Building a superpotential for a sum of two powers in two dimensions, one function at a time

In the continuum in two dimensions, H = −∇² + V(r) (ħ = 1, mass ½), with V(r) = r^(3/2) − 1/r. Bound the lowest level E with m = 0 and with |m| = 2 by factorizing H. Errors are relative to the kinetic energy.

Bounds are rounded outwards (lower ones down, upper ones up). Errors come from the printed numbers, unless stated otherwise.

For m = 0 and any φ(r), let A = d/dr − 1/(2r) + φ. On reduced radial functions H = A†A + L, where L = V + φ′ + φ/r − φ², so E ≥ inf L (Barta), as A†A ≥ 0. If the solution of Au = 0 has a finite norm and energy, it gives the upper bound ⟨L⟩. Maximizing inf L is a convex problem. Of 33 candidate terms, each step adds the one that does best and can be rounded and proved close to its optimum in interval arithmetic, with near ties going to the shorter formula. A few of the others, picked by rank, are compared with it, using unrounded and uncertified optima. The tables give each step's bounds, L at a few radii, and the time to round and prove the lower bound. Errors are measured from the middle of the node count's interval.

1. Alone, √(1 + r) leaves an error of 5.5%. Using a constant instead would make it 5.0 times as large, and using 1/(2 + r) instead would make it 10 times as large. With φ = √(1 + r), L = −1/r − 1 − r + r^(3/2) + √(1 + r)/r + 0.5/√(1 + r) ≥ −0.3, tightest at r ≈ 0.63. Here u = √r exp(−2(1 + r)^(3/2)/3).
2. Adding r e^(−4r²) removes 40% of the error. That gain would be 79% as large with r e^(−2r), 8.2% with a constant and under 1% with 1/r. With φ = 1.01√(1 + r) − 0.1r e^(−4r²), L = −1/r − 1.0201 − 1.0201r + r^(3/2) + 1.01√(1 + r)/r + 0.505/√(1 + r) + 0.202r√(1 + r)e^(−4r²) − 0.2e^(−4r²) + 0.8r²e^(−4r²) − 0.01r²e^(−8r²) ≥ −0.26, tightest at r ≈ 0.28 and 0.80. Here u = √r exp(−101(1 + r)^(3/2)/150 − 0.0125e^(−4r²)).
3. Adding a constant removes 17% of the error. That gain would be 95% as large with e^(−0.5r), 71% with r/(4 + r²) and under 1% with 1/√r. With φ = 1.06√(1 + r) − 0.11r e^(−4r²) − 0.06, L = −1.06/r − 1.1272 − 1.1236r + r^(3/2) + 1.06√(1 + r)/r + 0.1272√(1 + r) + 0.53/√(1 + r) + 0.2332r√(1 + r)e^(−4r²) − 0.22e^(−4r²) − 0.0132r e^(−4r²) + 0.88r²e^(−4r²) − 0.0121r²e^(−8r²) ≥ −0.25, tightest at r ≈ 0.20 and 0.87.
4. Adding √(2 + r) removes 99% of the error. That gain would be 98% as large with 1/(2 + r). With φ = −3.59√(1 + r) + 0.0023r e^(−4r²) − 4.1952 + 6.21208√(2 + r), φ′ = −1.795/√(1 + r) + 0.0023(1 − 8r²)e^(−4r²) + 3.10604/√(2 + r) and L ≥ −0.20172, tightest at r ≈ 0.34 and 1.3.
5. Adding r/√(0.25 + r²) removes 60% of the error. That gain would be 137% as large with r e^(−r) (which couldn't be rounded and proved close to its optimum). With φ = −4√(1 + r) − 0.0015r e^(−4r²) − 4.4827 + 6.70553√(2 + r) + 0.01456r/√(0.25 + r²), φ′ = −2/√(1 + r) + 0.0015(8r² − 1)e^(−4r²) + 3.352765/√(2 + r) + 0.02912/(1 + 4r²)^(3/2) and L ≥ −0.20139, tightest at r ≈ 0.13, 0.67 and 1.4.

A validated node count gives −0.20116639 < E < −0.20116638, with a kinetic energy near 1.81.
step | lower | error | upper | error | L(0.04) | L(0.26) | L(0.61) | L(1.1) | L(2) | time
1 | −0.3 | 5.5% | −0.1942 | 0.38% | −0.047 | −0.211 | −0.299 | −0.193 | 0.483 | 20 ms
2 | −0.26 | 3.3% | −0.1955 | 0.31% | 0.003 | −0.255 | −0.249 | −0.210 | 0.434 | 70 ms
3 | −0.25 | 2.7% | −0.1969 | 0.24% | −0.198 | −0.246 | −0.227 | −0.217 | 0.368 | 0.1 s
4 | −0.20172 | 0.031% | −0.20116547 | 0.000051% | −0.19782 | −0.20168 | −0.20146 | −0.20152 | −0.19316 | 0.3 s
5 | −0.20139 | 0.012% | −0.201166296 | 4.9×10⁻⁶% | −0.19690 | −0.20109 | −0.20138 | −0.20136 | −0.19967 | 0.4 s

Refitting without one term multiplies the final unrounded error by 29 (√(1 + r)), 1.2 (r e^(−4r²)), 47 (a constant), 41 (√(2 + r)) and 2.5 (r/√(0.25 + r²)). At step 5 the dual optimum (uncertified), the lowest-energy distribution that these terms can't rule out, puts probabilities 0.227, 0.571 and 0.202 at r ≈ 0.139, 0.646 and 1.41. Its ⟨r⟩ ≈ 0.685 and ⟨V⟩ ≈ −2.01 compare with the true 0.684 and −2.01.

For |m| = 2, L = V + φ′ + 5φ/r − φ².

1. Alone, √(0.5 + r) leaves an error of 14%. Using a constant instead would make it 2.0 times as large, and using 1/(5 + r) instead would make it 2.7 times as large. With φ = √(0.5 + r), L = −1/r − 0.5 − r + r^(3/2) + 5√(0.5 + r)/r + 0.5/√(0.5 + r) ≥ 4.09, tightest at r ≈ 1.9. Here u = r^(5/2) exp(−2(0.5 + r)^(3/2)/3).
2. Adding r/√(0.25 + r²) removes 94% of the error. That gain would be 96% as large with r e^(−r). With φ = 2.06√(0.5 + r) − 1.748r/√(0.25 + r²), L = −1/r − 2.1218 − 4.2436r + r^(3/2) + 10.3√(0.5 + r)/r + 7.20176r√(0.5 + r)/√(0.25 + r²) + 1.03/√(0.5 + r) − 10.488/√(0.25 + r²) − 3.055504r²/(0.25 + r²) + 1.748r²/(0.25 + r²)^(3/2) ≥ 4.39, tightest at r ≈ 1.2 and 2.4. Here u = r^(5/2) exp(1.748√(0.25 + r²) − 103(0.5 + r)^(3/2)/75).
3. Adding r^(3/4) removes 60% of the error. That gain would be 58% as large with r e^(−4r²). With φ = 0.6√(0.5 + r) − 0.56r/√(0.25 + r²) + 0.6835r^(3/4), φ′ = 0.3/√(0.5 + r) − 1.12/(1 + 4r²)^(3/2) + 0.512625/r^(1/4) and L ≥ 4.4015, tightest at r ≈ 0.90 and 2.2.

A validated node count gives 4.4090317 < E < 4.4090318, with a kinetic energy near 2.31.
step | lower | error | upper | error | L(0.6) | L(1.3) | L(1.8) | L(2.5) | L(4) | time
1 | 4.09 | 14% | 4.449 | 1.7% | 6.91 | 4.45 | 4.10 | 4.31 | 6.14 | 20 ms
2 | 4.39 | 0.82% | 4.40993 | 0.039% | 5.008 | 4.392 | 4.398 | 4.392 | 4.578 | 0.1 s
3 | 4.4015 | 0.33% | 4.409078 | 0.0020% | 4.4725 | 4.4092 | 4.4054 | 4.4044 | 4.540 | 0.2 s

At step 3 the dual optimum (uncertified), the lowest-energy distribution that these terms can't rule out, puts probabilities 0.21 and 0.79 at r ≈ 0.918 and 2.16. Its ⟨r⟩ ≈ 1.90 and ⟨V⟩ ≈ 2.10 compare with the true 1.89 and 2.10.

These factorizations alone put the excitation energy between 4.6026 and 4.6105.